Traces of powers of H for a compass model in a field on an open chain of three sites

Each site has a spin ½ with Pauli matrices X, Y, Z, and a string is a product of these. From symmetries and four moments of the spectrum, bound the lowest eigenvalue E₀ of
  (a) H = −2Z₁Z₂ − 2X₂X₃ − 2Z₁ − Z₂ − 2Z₃
  (b) H = −X₁X₂ − 2Z₂Z₃ − 2Y₁ − Y₂ − Y₃
  (c) H = 4X₁X₂ + 4Z₂Z₃ − X₁ − X₂ − 2X₃

Bounds are rounded outwards (lower ones down, upper ones up). Percentages come from the rounded numbers as printed.

(a) Let τ be the trace divided by 8, which picks out the constant term. Then τ(H) = 0 and τ(H²) = 4 + 4 + 4 + 1 + 4 = 17. The commuting pairs give
  2(−2Z₁Z₂)(−2Z₁) = 8Z₂
  2(−2Z₁Z₂)(−Z₂) = 4Z₁
  2(−2Z₁Z₂)(−2Z₃) = 8Z₁Z₂Z₃
  2(−2X₂X₃)(−2Z₁) = 8Z₁X₂X₃
  2(−2Z₁)(−Z₂) = 4Z₁Z₂
  2(−2Z₁)(−2Z₃) = 8Z₁Z₃
  2(−Z₂)(−2Z₃) = 4Z₂Z₃
so H² = 17 + 8Z₂ + 4Z₁ + 8Z₁Z₂Z₃ + 8Z₁X₂X₃ + 4Z₁Z₂ + 8Z₁Z₃ + 4Z₂Z₃. Pairing equal strings, τ(H³) = −2·4 − 2·4 − 8 = −24 and τ(H⁴) = 17² + 8² + 4² + 8² + 8² + 4² + 8² + 4² = 593.

By Samuelson's inequality, a value taken by a fraction w of a list is within √(variance·(1/w − 1)) of its mean. With w = 1/8, E₀ ≥ −√(17·7) = −√119 ≥ −10.9088.

The same inequality holds for the spectrum of (H − 3/2)². For (H − a)², the mean is τ(H²) + a² and the variance is τ(H⁴) − τ(H²)² − 4aτ(H³) + 4a²τ(H²). Here the mean is 17 + 9/4 = 77/4 and the variance is 593 − 289 + 144 + 153 = 601. So (E₀ − 3/2)² ≤ 77/4 + √(601·7) = 77/4 + √4207, and E₀ ≥ −7.6713.

The best mixed state proportional to (H − b)² has as its energy the lower root of τ(H²)x² − τ(H³)x − τ(H²)². From 17x² + 24x − 289 = 0, E₀ ≤ −4.8889. To do better, take the state (unnormalized, with Z = 1 on ↑):
  5|↑↑↑⟩ + |↑↓↓⟩ on sites 1, 2 and 3, with ⟨Z₁⟩ = 1, ⟨Z₂⟩ = ⟨Z₃⟩ = ⟨Z₁Z₂⟩ = 12/13, ⟨X₂X₃⟩ = 5/13
This gives ⟨H⟩ = −2·(12/13) − 2·(5/13) − 2 − 12/13 − 2·(12/13) = −96/13 ≤ −7.3846.

Hence −7.6713 ≤ E₀ ≤ −7.3846, a gap of 3.9% of the trial energy's depth below the spectrum's mean (at 0). Numerically (uncertified) E₀ ≈ −7.3852, so the lower bound has over 99% of the slack.

(b) Here τ(H²) = 1 + 4 + 4 + 1 + 1 = 11. The commuting pairs give
  2(−X₁X₂)(−Y₃) = 2X₁X₂Y₃
  2(−2Z₂Z₃)(−2Y₁) = 8Y₁Z₂Z₃
  2(−2Y₁)(−Y₂) = 4Y₁Y₂
  2(−2Y₁)(−Y₃) = 4Y₁Y₃
  2(−Y₂)(−Y₃) = 2Y₂Y₃
so H² = 11 + 2X₁X₂Y₃ + 8Y₁Z₂Z₃ + 4Y₁Y₂ + 4Y₁Y₃ + 2Y₂Y₃. Pairing equal strings, τ(H³) = 0 and τ(H⁴) = 11² + 2² + 8² + 4² + 4² + 2² = 225.

With w = 1/8, E₀ ≥ −√(11·7) = −√77 ≥ −8.7750.

The string X₁Z₂X₃ anticommutes with every term, so −E₀ is a level of equal multiplicity, and E₀² fills at least 1/4 of the spectrum of H². For H², the variance is τ(H⁴) − τ(H²)². Here the mean is 11 and the variance is 225 − 121 = 104. So E₀² ≤ 11 + √(104·3) = 11 + 2√78, and E₀ ≥ −5.3539.

From 11x² − 121 = 0, E₀ ≤ −√11 ≤ −3.3166. To do better, take the state:
  −5i|↑↑↑⟩ + 2|↑↑↓⟩ + 3|↑↓↑⟩ + 6i|↑↓↓⟩ + 6|↓↑↑⟩ + 3i|↓↑↓⟩ + 2i|↓↓↑⟩ − 5|↓↓↓⟩ on sites 1, 2 and 3, with ⟨Y₁⟩ = 36/37, ⟨Y₂⟩ = 27/37, ⟨Y₃⟩ = 28/37, ⟨X₁X₂⟩ = 8/37, ⟨Z₂Z₃⟩ = 24/37
This gives ⟨H⟩ = −8/37 − 2·(24/37) − 2·(36/37) − 27/37 − 28/37 = −183/37 ≤ −4.9459.

Hence −5.3539 ≤ E₀ ≤ −4.9459, a gap of 8.2% of the trial energy's depth below the spectrum's mean (at 0). Numerically E₀ ≈ −4.9535, so the lower bound has 98% of the slack.

(c) Here τ(H²) = 16 + 16 + 1 + 1 + 4 = 38. The commuting pairs give
  2(4X₁X₂)(−X₁) = −8X₂
  2(4X₁X₂)(−X₂) = −8X₁
  2(4X₁X₂)(−2X₃) = −16X₁X₂X₃
  2(4Z₂Z₃)(−X₁) = −8X₁Z₂Z₃
  2(−X₁)(−X₂) = 2X₁X₂
  2(−X₁)(−2X₃) = 4X₁X₃
  2(−X₂)(−2X₃) = 4X₂X₃
so H² = 38 − 8X₂ − 8X₁ − 16X₁X₂X₃ − 8X₁Z₂Z₃ + 2X₁X₂ + 4X₁X₃ + 4X₂X₃. Pairing equal strings, τ(H³) = 4·2 + 8 + 8 = 24 and τ(H⁴) = 38² + 8² + 8² + 16² + 8² + 2² + 4² + 4² = 1928.

With w = 1/8, E₀ ≥ −√(38·7) = −√266 ≥ −16.3096.

The same inequality holds for the spectrum of (H − 3/2)². For (H − a)², the mean is τ(H²) + a² and the variance is τ(H⁴) − τ(H²)² − 4aτ(H³) + 4a²τ(H²). Here the mean is 38 + 9/4 = 161/4 and the variance is 1928 − 1444 − 144 + 342 = 682. So (E₀ − 3/2)² ≤ 161/4 + √(682·7) = 161/4 + √4774, and E₀ ≥ −8.9568.

From 38x² − 24x − 1444 = 0, E₀ ≤ 6/19 − 23√26/19 ≤ −5.8567. To do better, take the state:
  |↑↑↑⟩ + 2|↑↑↓⟩ − 2|↑↓↑⟩ − |↑↓↓⟩ + |↓↑↑⟩ + 2|↓↑↓⟩ − 2|↓↓↑⟩ − |↓↓↓⟩ on sites 1, 2 and 3, with ⟨X₁⟩ = 1, ⟨X₂⟩ = ⟨X₁X₂⟩ = −4/5, ⟨X₃⟩ = 4/5, ⟨Z₂Z₃⟩ = −3/5
This gives ⟨H⟩ = 4·(−4/5) + 4·(−3/5) − 1 + 4/5 − 2·(4/5) = −37/5 = −7.4.

Hence −8.9568 ≤ E₀ ≤ −7.4, a gap of 21% of the trial energy's depth below the spectrum's mean (at 0). Numerically E₀ ≈ −7.4031, so the lower bound has over 99% of the slack.